Making a bootstrap see the offset charge of a Cooper-pair box with Josephson energy −2 cos φ

An island has H = 4(n − g)² + V in units of e²/2C, with V = −2 cos φ and offset charge g = 0.4. The phase has period 2π, and n = −i d/dφ counts Cooper pairs, with no cut-off. Bound the ground energy E₀.

Bounds, including those on the charging energy, ε and the shift, are rounded outwards (lower ones down, upper ones up). Gaps and percentages come from the printed numbers.

The charging energy is 4n² − 3.2n + 0.64. With u = exp(iφ), n − g has the same commutators as n, so squares alone can't prove more than the ground energy at g = 0. But charges are integers, which makes P = n(n − 1) nonnegative.

Subtracting
  2.1n(n − 1)
leaves the charging energy 1.9n² − 1.1n + 0.64, which is at least 0.4807 for all real n. Its offset can only raise the energy, so E₀ ≥ 0.4807 + min ε, where ε is the local energy of any exp F under 1.9n² + V. Take
  F = 0.6 cos φ
  ∂F = −0.6 sin φ
  ε = −0.342 − 0.86 cos φ + 0.342 cos 2φ
A sum of squares proves ε ≥ −0.96, so E₀ ≥ −0.4793. With more harmonics,
  F = 0.76 cos φ − 0.04 cos 2φ
  ε = −0.5548 − 0.44048 cos φ + 0.24472 cos 2φ − 0.11552 cos 3φ + 0.00608 cos 4φ
Now ε ≥ −0.87, so E₀ ≥ −0.3893. On the charge states −1, 0, 1, 2,
  H = [7.84, −1, 0, 0; −1, 0.64, −1, 0; 0, −1, 1.44, −1; 0, 0, −1, 10.24],
and the vector (0.13, 1, 0.67, 0.06) gives E₀ ≤ −0.15286.

Level L imposes ⟨O†O⟩ ≥ 0 on products of up to L of V's exponentials, or up to L − 1 and one charge, and ⟨O†PO⟩ ≥ 0 on products of up to L − 1. The duals are checked exactly. The gap is the distance to the best upper bound, relative to the shift E₀(g) − E₀(0) ≈ 0.301.

L | free moments | lower bound without P | with P | gap | seconds
1 | 5 | −0.67 | −0.473 | 1.1 | 0.009
2 | 11 | −0.4677 | −0.1607 | 0.023 | 0.01
3 | 17 | −0.45569 | −0.153806 | 3.2×10⁻⁴ | 0.02
4 | 23 | −0.455158 | −0.15371125 | 3.3×10⁻⁶ | 0.03

A trial state with |n| ≤ 30 gives E₀ ≤ −0.15371027. At g = 0, the last bound without P and a similar trial state put E₀(0) in [−0.455158, −0.45513860], so the shift lies in [0.3014273, 0.3014478]. At level 2 the heaviest term with P is about 2.5 O†PO, with O ≈ 1 − 0.1u − 0.1u⁻¹, rounded to tenths and without any smaller terms.

kept at level 2 (selected cases) | lower bound | part of the full gain
no P | −0.4677 | 0%
only ⟨P⟩ ≥ 0 | −0.3146 | 49.9%
everything | −0.1607 | 100%

The last optimum without P has ⟨n⟩ = g and ⟨n(n − 1)⟩ = −0.14, which no integer charge allows.

As the offset varies:

g | E₀, from level 2 and a trial state
0.1 | [−0.448, −0.429]
0.2 | [−0.378, −0.356]
0.3 | [−0.271, −0.253]
0.5 | [−0.1139, −0.1102]